⁶⁴Zn in the p3/2–f5/2–p1/2 shell model with a surface delta force, spin 2

⁶⁴Zn is modelled as two protons and six neutrons outside an inert ⁵⁶Ni core, in the finite basis of the orbits 1p3/2, 0f5/2 and 1p1/2 at ε = 0, 0.8 and 1.1 MeV. They interact only through the surface delta force −4πA δ(Ω₁₂), with all radial integrals set to 1 and A = 0.2 MeV for pairs of isospin 0 and 0.25 MeV for isospin 1. Bound E, the lowest of the 1,320 levels with spin I = 2.

Bounds are rounded outwards (lower ones down, upper ones up). Gaps come from the printed numbers, and each set of other percentages is rounded to sum to 100%, counting any unlisted rest.

Diagonal elements of the interaction V, in MeV:
p3/2–p3/2, J = 0…3: −0.50, −0.24, −0.10, −0.24
p3/2–f5/2, J = 1…4: −0.72, −0.29, −0.15, −0.29 (T = 0) and 0, −0.09, 0, −0.29 (T = 1)
p3/2–p1/2, J = 1, 2: −0.40, −0.24 (T = 0) and 0, −0.20 (T = 1)
f5/2–f5/2, J = 0…5: −0.75, −0.33, −0.17, −0.18, −0.07, −0.29
f5/2–p1/2, J = 2, 3: −0.16, −0.40 (T = 0) and −0.30, 0 (T = 1)
p1/2–p1/2, J = 0, 1: −0.25, −0.20
Between J = 0 pairs in p3/2, f5/2, p1/2, V ≈ [−0.50, −0.61, −0.35; −0.61, −0.75, −0.43; −0.35, −0.43, −0.25].

Average over all determinants of protons (p3/2)², neutrons (p3/2)⁴ (f5/2)². Pair counts times means of the unrounded V, isospin 0 then 1, are 5·(−0.240) + 10·(−0.167) for p3/2–p3/2, 2·(−0.300) + 10·(−0.125) for p3/2–f5/2 and 1·(−0.150) for f5/2–f5/2. With Σε = 1.6, this centroid, taken without regard to spin, is −3.27.

H is the sum over 28 pairs of V + (ε₁ + ε₂)/7, whose lowest eigenvalues, with their (J, T), are at least −1.344 (0, 1), −1.040 (1, 0), −0.679 (2, 1) and −0.574 (1, 0). So E ≥ 28·(−1.344) ≥ −37.64. By Yang's bound one pair state holds at most 8·18/(2·24) = 3 pairs, so filling the multiplets gives E ≥ 9·(−1.344) + 9·(−1.040) + 10·(−0.679) ≥ −28.25.

Minimizing ⟨H⟩ over two-body density matrices that obey necessary conditions gives a lower bound. Coupled to good angular momentum, the matrix has 63 entries, with ⟨I²⟩ = 6 (which fixes the spin only on average) and ⟨T²⟩ ≥ 6. D, Q and G require ⟨O†O⟩ ≥ 0 for O = aa, a†a† and a†a, and T1 and T2 require ⟨O†O + OO†⟩ ≥ 0 for a†a†a† and a†a†a, in blocks labelled by the rank and isospin of O. Where a row's optimum clearly violates a block not yet imposed, one is named. The last row gives up isospin averaging, to fix exactly Z = 2 valence protons.
conditions | blocks, largest size | E ≥ | gap | violated eigenvalue | time
D | 10, 5 | −23.50 | 780% | G(1, 0): −1.9 | 30 ms
DQ | 20, 5 | −23.50 | 780% | G(1, 0): −1.9 | 60 ms
DG | 22, 8 | −8.18 | 113% | T2(3/2, 1/2): −0.17 | 70 ms
DQG | 32, 8 | −8.18 | 113% | T2(3/2, 1/2): −0.17 | 70 ms
+T1 | 45, 22 | −8.18 | 113% | T2(3/2, 1/2): −0.17 | 0.2 s
+T2 | 60, 66 | −6.76 | 52% | – | 1 s
+sharp Z | 64, 130 | −6.00 | 19% | – | 13 s
From above, diagonalization (6,303 states, 0.4 s) gives −5.57. So −6.00 ≤ E ≤ −5.57 MeV, with the lower bound from the +sharp Z row, whose own certificate isn't printed. Gaps to that upper bound are shares of 2.30 MeV, the trial state's gain below the centroid.

In the trial state, the DQG certificate's squares make up its gap of 2.61 MeV (G 73%, D 27%). Of its 12 G blocks, these matter most. Listed, from unrounded values, are the lowest eigenvalue at the DQ optimum, the MeV lost if the block is dropped, its squares' value in the trial state, and the main transitions in its leading square.
block | eigenvalue | loss | value | transitions
(1, 0) | −1.86 | 3.4 | 0.13 | 58% f5/2→p3/2, 16% p3/2→p3/2, 12% p3/2→f5/2
(3, 0) | −1.76 | 1.2 | 0.41 | 28% f5/2→f5/2, 25% p1/2→f5/2, 20% f5/2→p1/2
(2, 0) | −1.81 | 0.77 | 0.31 | 47% f5/2→p3/2, 17% p1/2→p3/2, 13% p3/2→f5/2
(2, 1) | −0.38 | 0.41 | 0.50 | 27% p1/2→p3/2, 25% f5/2→p1/2, 14% f5/2→f5/2
(1, 1) | −0.79 | 0.28 | 0.55 | 38% f5/2→p3/2, 21% p1/2→p1/2, 18% f5/2→f5/2

The orbits' occupations (uncertified), and the number of pairs in the fullest J = 0 isotriplet:
optimum | p3/2 | f5/2 | p1/2 | pairs
DQ | 2.89 | 3.87 | 1.24 | 17.52
DQG | 3.63 | 3.42 | 0.95 | 2.08
+T1 | 3.52 | 3.51 | 0.97 | 2.05
+T2 | 4.66 | 2.64 | 0.70 | 2.16
diagonalization | 4.65 | 2.51 | 0.84 | 1.75

The lowest level of each of these spins, with the same H, has these two lower bounds and upper bound:
I | DQG | +T2, proton number fixed exactly | E ≤
0 | −8.33 | −6.19 | −6.03
2 | −8.18 | −6.00 | −5.57
4 | −7.83 | −5.54 | −5.02
6 | −7.26 | −4.79 | −4.17
8 | −6.43 | −3.67 | −3.28
10 | −5.11 | −2.03 | −1.95
Above the I = 0 level, I = 2 lies at 0.03 to 0.62, I = 4 lies at 0.49 to 1.17 and I = 6 lies at 1.24 to 2.02 MeV, and I = 8 and 10 lie above it too. A mixture of the I = 0 and 10 trial states has the same ⟨I²⟩ as I = 2 and an energy of at most −5.80, so no further positivity condition could lift that spin's bound above that energy.